Bazley's projection for a perturbed oscillator in five dimensions

(a) A particle in five dimensions has H = −∇² + V with V = V₀ + P, V₀ = r²/4 and P = 6/(r² + 1) (ħ²/2m = 1). E₀ is its lowest energy with angular momentum ℓ = 3. Bound E₀ from below using only matrix elements of 1/P.
(b) As in (a), with P = 6/(r² + 4).

Bounds are rounded outwards (lower ones down, upper ones up). Gaps and percentages come from the rounded numbers as printed.

(a) Writing ψ = r³Yf(r), with Y a spherical harmonic, makes f a radial function in 11 dimensions, with ∇²f = f″ + 10f′/r and weight r¹⁰.

With V₀ alone the levels are eₙ = (1/2)(4n + 11), so E₀ ≥ 11/2. As P > 0, Cauchy–Schwarz gives P ≥ Σ|φᵢ⟩(M⁻¹)ᵢⱼ⟨φⱼ| over the first few eigenfunctions, with Mᵢⱼ = (φᵢ, φⱼ/P). This leaves all other levels unmoved. Here 1/P = r²/6 + 1/6. In units of ‖φ₀‖², integrals are averages over e^(−r²/2), with ⟨rⁿ⁺²⟩/⟨rⁿ⟩ = n + 11.

Start with φ₀ = e^(−r²/4):
  M₀₀ = ⟨1/6 + r²/6⟩ = 1/6 + 11/6 = 2
The lowest level moves to 11/2 + 1/2 = 6, which is under e₁ = 15/2 and so bounds E₀.

Add φ₁ = (1 − r²/11)e^(−r²/4), of energy 15/2 and squared norm 2/11:
  M₀₁ = ⟨1/6 + 5r²/33 − r⁴/66⟩ = 1/6 + 5/3 − 13/6 = −1/3
  M₁₁ = ⟨1/6 + 3r²/22 − 7r⁴/242 + r⁶/726⟩ = 1/6 + 3/2 − 91/22 + 65/22 = 16/33
On this span the operator is diag(e) + M⁻¹diag(‖φ‖²) = [[1031/170, 6/85], [33/85, 1347/170]]. Its characteristic equation 340E² − 4756E + 16329 = 0 has no root below 6.05, which is under e₂ = 19/2 and so bounds E₀.

Add φ₂ = (1 − 2r²/11 + r⁴/143)e^(−r²/4), of energy 19/2 and squared norm 8/143:
  M₀₂ = ⟨1/6 + 3r²/22 − 25r⁴/858 + r⁶/858⟩ = 1/6 + 3/2 − 25/6 + 5/2 = 0
  M₁₂ = ⟨1/6 + 4r²/33 − 196r⁴/4719 + 6r⁶/1573 − r⁸/9438⟩ = 1/6 + 4/3 − 196/33 + 90/11 − 85/22 = −4/33
  M₂₂ = ⟨1/6 + 7r²/66 − 83r⁴/1573 + 35r⁶/4719 − 17r⁸/40898 + r¹⁰/122694⟩ = 1/6 + 7/6 − 83/11 + 175/11 − 4335/286 + 1615/286 = 80/429
On this span the operator is diag(e) + M⁻¹diag(‖φ‖²) = [[4219/694, 30/347, 6/347], [165/347, 5565/694, 36/347], [429/1388, 117/347, 3424/347]]. Its characteristic equation 1388E³ − 33264E² + 260635E − 666741 = 0 has no root below 6.0575, which is under e₃ = 23/2 and so bounds E₀.

Upper bound. Take f = (1 + r²)φ with φ = e^(−3r²/10), where the prefactor cancels the denominator of P. Averaging over the normalized φ², ⟨rⁿ⁺²⟩/⟨rⁿ⟩ = 5(n + 11)/6, so ⟨r²⟩ = 55/6, ⟨r⁴⟩ = 3575/36 and ⟨r⁶⟩ = 89375/72. Then
  norm = ⟨r⁴ + 2r² + 1⟩ = 3575/36 + 55/3 + 1 = 4271/36
  kinetic = ⟨9r⁶/25 − 42r⁴/25 + 49r²/25⟩ = 3575/8 − 1001/6 + 539/30 = 35761/120
  potential = ⟨r⁶/4 + r⁴/2 + 25r²/4 + 6⟩ = 89375/288 + 3575/72 + 1375/24 + 6 = 121903/288
and E₀ ≤ (35761/120 + 121903/288)/(4271/36) < 6.0797.

So 6.0575 ≤ E₀ ≤ 6.0797, a gap of 4.0% of the shift that P causes (0.560). Numerically (uncertified) E₀ ≈ 6.06012. On the same scale the lower bounds 5.5000, 6.0000, 6.0500 and 6.0575 miss it by 100%, 11%, 1.8% and 0.47%, and the upper by 3.5%.

(b) With V₀ alone the levels are eₙ = (1/2)(4n + 11), so E₀ ≥ 11/2. Here 1/P = r²/6 + 2/3.

Start with φ₀ = e^(−r²/4):
  M₀₀ = ⟨2/3 + r²/6⟩ = 2/3 + 11/6 = 5/2
The lowest level moves to 11/2 + 2/5 = 59/10, which is under e₁ = 15/2 and so bounds E₀.

Add φ₁ = (1 − r²/11)e^(−r²/4), of energy 15/2 and squared norm 2/11:
  M₀₁ = ⟨2/3 + 7r²/66 − r⁴/66⟩ = 2/3 + 7/6 − 13/6 = −1/3
  M₁₁ = ⟨2/3 + r²/22 − 3r⁴/121 + r⁶/726⟩ = 2/3 + 1/2 − 39/11 + 65/22 = 19/33
On this span the operator is diag(e) + M⁻¹diag(‖φ‖²) = [[3121/526, 12/263], [66/263, 4125/526]]. Its characteristic equation 1052E² − 14492E + 48939 = 0 has no root below 5.9274, which is under e₂ = 19/2 and so bounds E₀.

Upper bound. Take f = (4 + r²)φ with φ = e^(−3r²/10), where the prefactor cancels the denominator of P. Averaging over the normalized φ², ⟨rⁿ⁺²⟩/⟨rⁿ⟩ = 5(n + 11)/6, so ⟨r²⟩ = 55/6, ⟨r⁴⟩ = 3575/36 and ⟨r⁶⟩ = 89375/72. Then
  norm = ⟨r⁴ + 8r² + 16⟩ = 3575/36 + 220/3 + 16 = 6791/36
  kinetic = ⟨9r⁶/25 + 12r⁴/25 + 4r²/25⟩ = 3575/8 + 143/3 + 22/15 = 59521/120
  potential = ⟨r⁶/4 + 2r⁴ + 10r² + 24⟩ = 89375/288 + 3575/18 + 275/3 + 24 = 179887/288
and E₀ ≤ (59521/120 + 179887/288)/(6791/36) < 5.9406.

So 5.9274 ≤ E₀ ≤ 5.9406, a gap of 3.1% of the shift that P causes (0.431). Numerically (uncertified) E₀ ≈ 5.93113. On the same scale the lower bounds 5.5000, 5.9000 and 5.9274 miss it by 100%, 7.2% and 0.87%, and the upper by 2.2%.